Delsarte–Yudin bounds for 96 pure states on ℂP² with the frame potential (1 − r²)⁹

N = 96 pure states of a system with 3 levels act as classical particles. Unit vectors x and y have the distance r = √(1 − |⟨x,y⟩|²). The energy E sums (1 − r²)⁹ over all 4560 pairs, and E₀ is its minimum.

Bounds are rounded outwards (lower ones down, upper ones up). Gaps come from the printed bounds, and shares of the gap are rounded so that they add up.

With t = |⟨x,y⟩|², a pair has f(t) = t⁹. The zonal polynomials of ℂP² are P₁ = (3t − 1)/2, P₂ = (10t² − 8t + 1)/3, P₃ = (35t³ − 45t² + 15t − 1)/4, P₄ = (126t⁴ − 224t³ + 126t² − 24t + 1)/5, P₅ = (462t⁵ − 1050t⁴ + 840t³ − 280t² + 35t − 1)/6, … By the addition theorem, each structure factor S_k = 1 + (1/48) Σ_pairs P_k(t) is a sum of squares. For h = Σ c_k P_k,
E = 4608 c₀ − 48 h(1) + Σ_pairs (f − h) + 48 Σ_(k≥1) c_k S_k,
so E₀ ≥ 4608 c₀ − 48 h(1) if h ≤ f and c₁, c₂, … ≥ 0.

Where should h touch f? The uniform moments are ⟨t^j⟩ = 1/3, 1/6, 1/10, 1/15, 1/21, 1/28, … If S₁ to S_m vanished, a particle's 95 partners would have Σ t^j = 96⟨t^j⟩ − 1 = 31, 15, 43/5, 27/5, 25/7, 17/7, … up to j = m. Rule m, the Gauss or Radau quadrature for these sums, puts w partners at each root t of a polynomial. As f's derivatives are nonnegative, its Hermite interpolant there is an h ≤ f. Each has c_k ≥ 0, and proves E₀ ≥ 48 Σ w f. The last column is the rule's own 1 + Σ w P_(m+1)(t), which no real configuration can make negative. All entries are calculated from the unrounded t and w.
m | polynomial | t (w) | f(t) | lower bound | S_(m+1)
1 | 95t − 31 | 0.326 (95) | 4.195×10⁻⁵ | 0.1 | −16
2 | t(31t − 15) | 0 (30.93), 15/31 (64.07) | 0, 0.001454 | 4.4 | −12
3 | 145t² − 110t + 13 | 0.146 (58.31), 0.612 (36.69) | 3.100×10⁻⁸, 0.01207 | 21.2 | −5.6
4 | t(65t² − 60t + 11) | 0 (14.55), 0.252 (54.88), 0.671 (25.57) | 0, 4.140×10⁻⁶, 0.02750 | 33.76 | −3.2
5 | 175t³ − 195t² + 55t − 3 | 0.072 (31.99), 0.342 (43.05), 0.701 (19.96) | 4.892×10⁻¹¹, 6.424×10⁻⁵, 0.04068 | 39.10 | 0.32
At m = 6 the rule needs w = −6.4 at t = 0. Rule 5 has S₇ = 5.4, S₈ = −0.96, S₉ = −0.70, S₁₀ = 2.1, S₁₁ = 0.72.

For an explicit h of degree 4, round the nodes to 0, 0.25, 0.25, 0.65, 0.65 (doubled where h is tangent). Calculated unrounded and shown to 5 decimals (or to one digit where that would give 0), f's divided differences are
order 0: 0, 4×10⁻⁶, 4×10⁻⁶, 0.02071, 0.02071
order 1: 0.00002, 0.00014, 0.05177, 0.28678
order 2: 0.00049, 0.12908, 0.58753
order 3: 0.19784, 1.14611
order 4: 1.45888
h = 0.00002t + 0.00049t(t − 0.25) + 0.19784t(t − 0.25)² + 1.45888t(t − 0.25)²(t − 0.65)
= −0.04701t + 0.46688t² − 1.47987t³ + 1.45888t⁴
= 0.01142 + 0.07033 P₁ + 0.13197 P₂ + 0.12728 P₃ + 0.05789 P₄.
Here f − h = t(t − 0.25)²(t − 0.65)² f⁽⁵⁾(ξ)/120 ≥ 0, h(1) = 0.3989 and E₀ ≥ 33.4.

Rule 5 violates S₈ ≥ 0. Linear programs go further, with h ≤ f proved in interval arithmetic.
degree | k > 5 held at S_k ≈ 0 | nearest shells t (w) with w ≥ 0.01, uncertified | lower bound | next S_k ≤ −0.002 (k ≤ 20) | seconds
8 | 8 | 0.083 (31.15), 0.348 (41.84), 0.702 (19.72) | 39.24 | S₉ = −1.5 | 0.06
9 | 8, 9 | 0.205 (17.2), 0.375 (33.57), 0.705 (19.06) | 39.51 | – | 0.06

The best of 584 numerical descents has, numerically, 96 inequivalent sites, with t from 0.001 to 0.793. Its verified energy gives 39.51 ≤ E₀ ≤ 40.61. Relative to the upper bound, the gap is 100% at degree 1, 89% at 2, 48% at 3, 17% at 4, 3.7% at 5, 3.4% at 8 and 2.7% at 9.

Of the remaining gap of 1.10, Σ (f − h) supplies 62.3% (all shares are uncertified, and from unrounded values). Here the trial's pairs are assigned to the relaxed optimum's nearest shell in t:
r | partners, relaxed | partners, trial | share of gap
0.543 | 19.1 | 19.65 | 44.7%
0.790 | 33.6 | 30.19 | 9.3%
0.892 | 17.2 | 20.98 | 1.3%
0.971 | 25.2 | 24.19 | 7.0%
The S_k supply 37.7%. Forbidding P_k at degree 9 adds the last column to the relative gap. A 0 means zero within the solvers' tolerance.
k | c_k | relaxed S_k | trial S_k | share of gap | loss
1 | 0.0920 | 0 | 0.00018 | 0.1% | 97%
2 | 0.183 | 0 | 0.0010 | 0.8% | 95%
3 | 0.200 | 0 | 0.0020 | 1.8% | 79%
4 | 0.128 | 0 | 0.0071 | 4.0% | 39%
5 | 0.0427 | 0 | 0.040 | 7.5% | 13%
6 | 0 | 0.80 | 1.5 | 0% | 0
7 | 0 | 4.2 | 2.6 | 0% | 0
8 | 0.00576 | 0 | 0.53 | 13.5% | 0.43%
9 | 0.00543 | 0 | 0.42 | 10.0% | 0.67%

No slack term can exceed the gap, so a ground state has S₁ ≤ 1.10/(48c₁) ≤ 0.25.